Weighted clusters for the spin-1/2 Heisenberg model on the triangle-decorated hexagonal close-packed lattice, J = (1, 1, 1, 1)

Spins 1/2 sit on the infinite hexagonal close-packed lattice with an extra site joined to both ends of every bond. Its 3D cell has 14 sites (A1, A2, B1 to B6, C1 to C6), and A1(1,0,0) is A1 shifted by (1,0,0) cells. Each cell's 36 bonds form four symmetry classes:
class 1, J₁ = 1: A1–A1(1,0,0), A1–A1(0,1,0), A1–A1(1,1,0), A2–A2(1,0,0), A2–A2(0,1,0), A2–A2(1,1,0) (original bonds, making sheets)
class 2, J₂ = 1: A1–B1, A1–B1(1,1,0), A1–B5, A1–B5(1,0,0), A1–B6, A1–B6(0,−1,0), A2–B2, A2–B2(0,−1,0), A2–B3, A2–B3(−1,0,0), A2–B4, A2–B4(−1,−1,0) (making sheets)
class 3, J₃ = 1: A1–A2, A1–A2(−1,0,0), A1–A2(0,1,0), A1–A2(0,0,−1), A1–A2(−1,0,−1), A1–A2(0,1,−1) (original bonds, making a connected net)
class 4, J₄ = 1: A1–C1(−1,0,−1), A1–C2, A1–C3(0,1,−1), A1–C4(0,0,−1), A1–C5(−1,0,0), A1–C6, A2–C1, A2–C2(0,−1,0), A2–C3, A2–C4, A2–C5, A2–C6 (making a connected net)
H = Σ J Sᵢ·Sⱼ counts each bond once, with ħ = 1. Bound the ground-state energy per site, e.

Bounds are rounded outwards (lower ones down, upper ones up). Gaps and percentages come from the printed numbers.

Let c₁, c₂, c₃, c₄ be the means of ⟨S·S⟩ over each class. Then e = (3/7)c₁ + (6/7)c₂ + (3/7)c₃ + (6/7)c₄. Adding angular momenta shows c₃ + 2c₄ ≥ −3/4 on a triangle (A1, A2, C6) and c₁ + 2c₂ ≥ −3/4 on a triangle (A1, B1, A1(−1,−1,0)). Multiplying by 3/7 and 3/7 and summing gives e ≥ −0.6429.

Any state bounds e from above. These repeat a unit along the given cell vectors, perhaps with commuting or disjoint gates on top, so that interval arithmetic can evaluate them on the infinite lattice.
optimized unit | repeated by | e ≤
28 unentangled spins | (1,2,0) (1,0,0) (0,0,1) | −0.3016
28 spins with 72 commuting gates exp(−iθSᶻSᶻ), one a bond, in local axes | (1,2,0) (1,0,0) (0,0,1) | −0.3621
one 14-site cluster | (1,0,0) (0,1,0) (0,0,1) | −0.3324
one 14-site cluster joined by two 4-site gates | (1,0,0) (0,1,0) (0,0,1) | −0.3541

For Anderson's cluster bound, spread one cell's total couplings, 6 for c₁, 12 for c₂, 6 for c₃ and 12 for c₄, over the matching terms in a cluster, to make an operator W. Averaged over its symmetry copies, ⟨W⟩ = 14e in the ground state, so e ≥ λ/14 for its lowest eigenvalue λ. The weights can be tuned, and other terms added with weights that cancel over equivalent places, since neither changes that average. These are five of 37 clusters tried with tuned weights, each the best trade-off of bound and simplicity in its size range, except IV, picked as a weaker contrast:
I, a class-4 bond with six of its 23 neighbours: A1, C1(−1,0,−1), A2(−1,0,−1), C5(−1,0,0), A1(−1,0,0), A1(−1,−1,0), B1, B5
II, A1 with eight of its 24 neighbours: A1, B1(1,1,0), A1(1,1,0), A1(0,1,0), B6, A2(0,1,0), A2(0,1,−1), C2, C3(0,1,−1)
III, B1 with its two neighbours and nine further sites: B1, A1, A1(−1,−1,0), A1(−1,0,0), A2(−1,0,0), A2(−1,0,−1), B5, B6(−1,−1,0), C5(−1,0,0), C1(−1,0,−1), C2(−1,−1,0), C3(−1,0,−1)
IV, a tetrahedron with nine of its 67 neighbours: A1, A2, A2(−1,0,0), A2(0,1,0), C2, C6, C5(−1,0,0), B2, B3(−1,0,0), B4(−1,0,0), A2(1,1,0), A2(−1,1,0), A2(−1,−1,0)
V, a triangle with eleven of its 40 neighbours: A1, B5, A1(−1,0,0), A1(−1,−1,0), B1, B6(−1,−1,0), A2(−1,0,0), A2(−1,0,−1), C5(−1,0,0), C1(−1,0,−1), A1(0,1,0), A2(−1,1,0), A2(−1,1,−1), A1(−1,1,0)

The table has certified lower bounds on e, with the number of free weights in brackets. The gap is from a row's best bound to the best trial state's energy, relative to that energy's magnitude, 0.3621.
cluster | sites | bonds by class | equal weights | tuned weights | added pair terms | added four-site terms | gap | seconds
I | 8 | 3+4+3+3 | −0.7841 | −0.5699 (5) | −0.5604 (7) | −0.5533 (33) | 53% | 0.3
II | 9 | 3+4+6+4 | −0.7208 | −0.5393 (4) | none free | −0.5376 (14) | 48% | 0.3
III | 12 | 3+6+6+8 | −0.5977 | −0.5315 (5) | −0.5312 (10) | −0.5281 (147) | 46% | 11
IV | 13 | 9+6+3+6 | −0.6534 | −0.5693 (2) | none free | none free | 57% | 1
V | 14 | 9+6+12+4 | −0.7941 | −0.5390 (18) | −0.5377 (32) | not run | 48% | 15
On III, tuned weights close 28% of the gap from −0.5977, added pair terms 0.13% and added four-site terms 1.3%. The 12 sites of III beat the 13 of IV by 0.0412.

Number the sites of III from 1 to 12. Each row's terms share its weight evenly.
for | terms | equal weight | mean in a ground state of that W | tuned weight
c₁ | 2–3 | 2 | 0.124 | 2.94
c₁ | 2–4, 3–4 | 4 | −0.028 | 3.06
c₂ | 1–2, 1–3 | 4 | −0.408 | 6.05
c₂ | 2–7, 3–8 | 4 | −0.194 | 4.32
c₂ | 4–7, 4–8 | 4 | −0.432 | 1.63
c₃ | 2–5, 2–6, 3–5, 3–6 | 4 | 0.091 | 5.9
c₃ | 4–5, 4–6 | 2 | −0.117 | 0.1
c₄ | 2–9, 2–10, 3–11, 3–12 | 6 | −0.285 | 8.75
c₄ | 5–9, 5–11, 6–10, 6–12 | 6 | −0.465 | 3.25
Equal weights let c₂ be −0.432 on 4–7 but −0.194 on the equivalent 2–7. Tuning gives these two terms the weights 0.82 and 2.2, and both means become −0.304 in a mixture of the tuned W's lowest states. For total Sᶻ = 0, 1, 2, 3, 4, W's lowest levels are −7.4436, −7.4436, −7.4436, −7.4028, −7.3693, and no other sector goes below the least of them. With these rounded weights, interval Cholesky factorization proves W ≥ −7.4437, so e ≥ −0.5317. The table's −0.5315 comes from a separate certificate, with the weights tuned to seven decimals.

That optimum still tells apart operators that the lattice makes equivalent. Added terms equalize the set below, the best of up to four tried, using one of the five further free weights.
added terms | mean beforehand | weight
S·S on 1–7, 1–8 | 0.144 | 0.2183
S·S on 7–8 | 0.124 | −0.2183
The nine earlier weights are now 3.0241, 2.9759, 6.0097, 4.4187, 1.5716, 5.9095, 0.0905, 8.7575, 3.2425. With this rounding, W ≥ −7.4387, so e ≥ −0.5314, a gain of 0.0003. The table's −0.5312 comes from a separate certificate, with all ten free weights tuned to seven decimals.

The best lower bound is the table's entry for III with added four-site terms, whose certificate isn't printed. So −0.5281 ≤ e ≤ −0.3621, which is 0.0605 to 0.2265 below the unentangled state's −0.3016.
uncertified mean | optimum of cluster III | best trial state | difference × coefficient in e
c₁ | 0.0016 | 0.0268 | 0.0108
c₂ | −0.3067 | −0.2251 | 0.0699
c₃ | 0.0390 | −0.0741 | −0.0485
c₄ | −0.3297 | −0.1737 | 0.1337
The last column adds up to 0.1659, which differs from cluster III's gap of 0.1660 owing to rounding.

Retuning cluster III, without added terms, at other values of J₃ gives these bounds, beside its uncertified means:
J₃ | e ≥ | c₁ | c₂ | c₃ | c₄
0.25 | −0.5635 | 0.02 | −0.31 | 0.14 | −0.38
0.5 | −0.5493 | −0.001 | −0.30 | 0.12 | −0.38
0.75 | −0.5375 | −0.02 | −0.29 | 0.09 | −0.36
1.25 | −0.5356 | 0.02 | −0.32 | −0.11 | −0.24
1.5 | −0.5538 | 0.03 | −0.32 | −0.19 | −0.19
2 | −0.6027 | 0.09 | −0.34 | −0.26 | −0.15
Used as a trial state at another J₃, the original ground state has energy e + ((3/7)c₃)(J₃ − 1), which can't be below that row's bound. Since e ≤ −0.3621, J₃ = 2 gives c₃ ≥ (−0.6027 + 0.3621)/(3/7) ≥ −0.562.